Anharmonic zero-point energy of SeI₂

In dimensionless normal coordinates q ∈ ℝ³, without rotational and Coriolis terms, model SeI₂ by H = Σωᵢ(pᵢ² + qᵢ²)/2 + V₃ + V₄ + 0.002Σqᵢ⁶, with pᵢ = −i∂ᵢ. In cm⁻¹, ω₁ = 234 (Se–I stretch), ω₂ = 231 (Se–I stretch) and ω₃ = 73 (bend), and

V₃ = −20q₁²q₂ − 4.6q₂³ − 3.8q₂²q₃ + 1.6q₂q₃² − 0.78q₃³,
V₄ = 0.23q₁⁴ + 1.4q₁²q₂² − 0.36q₁²q₃² + 0.081q₂⁴ − 0.25q₂²q₃² + 0.02q₃⁴.

These are the leading terms, rounded, of a fit to B3LYP/def2-TZVPP gradients, and the sextic wall is added by hand. Bound the lowest eigenvalue E. All claims are about this model, not about experiment.

Bounds, including any figure marked "at least", are rounded outwards (lower ones down, upper ones up), and the threshold for t is rounded up. Widths and percentages come from the printed numbers.

The wall is needed. Without it, the potential along q = t(0, 1, 1) is 152t² − 7.58t³ − 0.149t⁴, negative beyond t = 15.4, so a wave packet moved out there has arbitrarily low energy.

The harmonic ground state has energy 269, plus ¾(0.23 + 0.081 + 0.02) + ¼(1.4 − 0.36 − 0.25) = 0.44575 from V₄ and 0.01125 from the wall. So E ≤ 269.457. At second order, V₃'s mean slopes lower this by 16.1²/462 + 3.07²/146 = 0.6256, and its three-quantum states by 0.1765 (0.1431 from q₁²q₂). The result, 268.6549, is no bound.

For polynomials Wᵢ(q), ‖(∂ᵢ + Wᵢ)ψ‖² ≥ 0 says that pᵢ² ≥ ∂ᵢWᵢ − Wᵢ². So E ≥ L if the potential plus Σωᵢ(∂ᵢWᵢ − Wᵢ²)/2 − L is a sum of squares. A semidefinite program finds W and Gram matrices of sizes 13 and 7, which are then made exact and checked. The slack is the distance from L to the best upper bound, 268.6585, relative to the 0.799 by which the harmonic state lies above that.

terms in Wᵢ | coefficients | L | slack | time
linear | 7 | 213.5 | 6900% | 100 ms
linear, and qᵢ², qᵢ³ | 12 | 250.8 | 2240% | 90 ms
any quadratic (without qᵢ³) | 17 | 267.0 | 208% | 100 ms
cubic in qᵢ and one other mode | 30 | 268.605 | 6.7% | 90 ms
any cubic | 33 | 268.606 | 6.6% | 100 ms

Ritz's method gives E ≤ 268.833 with up to 2 quanta (10 states), 268.6587 with up to 4 quanta (35 states) and 268.6585 with up to 6 quanta (84 states). Up to 14 quanta change none of these digits.

The last certificate's largest terms are

W₁ ≈ 1.0002q₁ − 0.0593q₁q₂ + 0.0023q₁q₃ + 0.001q₁q₂² + 0.0006q₁³
W₂ ≈ 0.9993q₂ − 0.0487 − 0.0262q₁² − 0.0199q₂² − 0.0123q₂q₃
W₃ ≈ 0.9995q₃ − 0.0266 − 0.0135q₂² − 0.0106q₃² + 0.0081q₂q₃

To first order, −20q₁²q₂ calls for 2·(−20)/699 = −0.057 as the coefficient of q₁q₂ in W₁; the optimum has −0.059. The dual program is a relaxation: it minimizes the energy over moments of q that obey just these inequalities. The next table gives the fall in L when one Wᵢ alone is kept linear, and uncertified moments for linear W / cubic W / the best Ritz state.

mode | loss | ⟨q⟩ | ⟨q²⟩ | ⟨q⁴⟩
1 (234) | 6.5 | 0 | 0.623 / 0.502 / 0.502 | 32.90 / 0.66 / 0.76
2 (231) | 13 | 0.029 / 0.070 / 0.070 | 0.639 / 0.507 / 0.507 | 27.92 / 0.71 / 0.77
3 (73) | 1.2 | 0.050 / 0.043 / 0.043 | 0.685 / 0.504 / 0.504 | 31.86 / 0.76 / 0.76

Of the first row's slack, the second row (one-mode terms) removes 68%, and the fourth (those and pairs of modes) 99.903%. For this model of SeI₂, 268.606 ≤ E ≤ 268.6585, a width of 0.020% of E. The harmonic value 269 is too high by at least 0.34, and the second-order one is not excluded. With the wall raised from 0.002, the same methods give [268.647, 268.682] (width 0.035) at 0.006 and [268.707, 268.763] (width 0.056) at 0.02.

Gaps and ratios use the printed bounds unless stated. Intermediate decimals and uncertified values are each rounded from full precision. The final lower bound is the row 'any cubic', and needs its whole certificate, not just the terms printed.